The transverse-field Ising model on an elongated triangular pyramid, at Γ = 1

With Pauli matrices on 7 sites, H = C − Γ Σ Xᵢ and C = Σ J ZᵢZⱼ over 12 bonds:
J = 1 on 1–2, 1–3, 1–4, 1–7, 2–3, 2–5, 2–7, 3–6, 3–7, 4–5, 4–6, 5–6
Bound the lowest energy E₀.

Bounds are rounded outwards (lower ones down, upper ones up), and the values g(b) are rounded down before they are summed. Errors come from the printed bounds.

C is least, −6, in 6 configurations, such as {2,3,4} down, which frustrates 1–7, 2–3, 5–6. So −6 − 7×1 = −13 ≤ E₀ ≤ −7, the energy with every X = 1. Give each site half of its bonds' energy, of size at most ½Σ|J|. Xᵢ anticommutes with that, so E₀ ≥ −4×√(1² + 1.5²) − 3×√(1² + 2²) ≥ −13.920. That ignores frustration. Sharing out only 0.35C, and bounding the rest by C's minimum, E₀ ≥ −0.65×6 − 4×√(1² + 0.525²) − 3×√(1² + 0.7²) ≥ −12.080.

No off-diagonal element is positive, so E₀ ≥ min Hψ/ψ over configurations, for any ψ > 0 (Barta). Take ψ = r^(C/2) with r = 0.72. If flipping site i raises C by 2bᵢ, then Hψ/ψ = Σ g(bᵢ) with g(b) = −b/2 − 0.72ᵇ, which is at least −2.269 at b = 4, −1.874 at 3, −1.519 at 2, −1.22 at 1, −1 at 0, −0.889 at −1, −0.93 at −2, −1.18 at −3, −1.722 at −4. The worst configuration at each value of C:
C | configurations | down spins of the worst | Hψ/ψ
−6 | 6 | {2,3,4} | g(3) + 3g(2) + 3g(1) ≥ −10.091
−4 | 18 | {3,4,5} | g(4) + g(3) + 2g(1) + 2g(0) + g(−1) ≥ −9.472
−2 | 30 | {2,4} | g(4) + g(3) + g(1) + g(0) + 2g(−1) + g(−2) ≥ −9.071
0 | 32 | {1…5} | 2g(3) + g(0) + 2g(−1) + 2g(−2) ≥ −8.386
2 | 18 | {1,2,4,5,6} | g(2) + g(1) + 2g(0) + g(−1) + 2g(−3) ≥ −7.988
4 | 12 | {4,5} | 3g(1) + 2g(−2) + g(−3) + g(−4) ≥ −8.422
6 | 10 | {4} | g(3) + 2g(−1) + g(−2) + g(−3) + 2g(−4) ≥ −9.206
12 | 2 | {} | 4g(−3) + 3g(−4) ≥ −9.886
So Barta's bound is E₀ ≥ −10.091.

The eigenvector certifies −9.13220 ≤ E₀ ≤ −9.13219. It has mean X ≈ 0.77, and weight ≈ 0.34 on the 6 minima of C. Optimized Barta and Rayleigh bounds, with sizes counted after symmetry, and errors from that upper end relative to the 2.13219 that it gains below −7:
  log ψ ∝ C (1 parameter): −10.073 (44%) and −9.060 (3.4%)
  a weight per bond (4 parameters): −9.607 (22%) and −9.096 (1.7%)
  + ZᵢZⱼ at distance 2 (6 parameters): −9.318 (8.7%) and −9.1268 (0.25%)
  + any function of each bᵢ (10 parameters): −9.164 (1.5%) and −9.13152 (0.031%)
Minimizing ⟨H⟩ subject only to ⟨O†O⟩ ≥ 0 needs no enumeration. It gives −9.398 (12%; 21 moments) with O spanned by 1 and single Paulis, −9.393 (12%; 43 moments) with bond ZZ too and −9.1353 (0.15%; 207 moments, 0.2 s) with all bond strings.

The two simple lower bounds at other fields, each retuned, with wC shared out among the sites and the rest bounded by C's minimum:
Γ | w | anticommutation ≥ | r | Barta ≥ | E₀ ≤
0.25 | 0.1 | −7.53 | 0.511 | −6.62 | −6.18
3 | 1 | −24.24 | 0.866 | −22.50 | −21.85
10 | 1 | −71.05 | 0.9532 | −70.53 | −70.28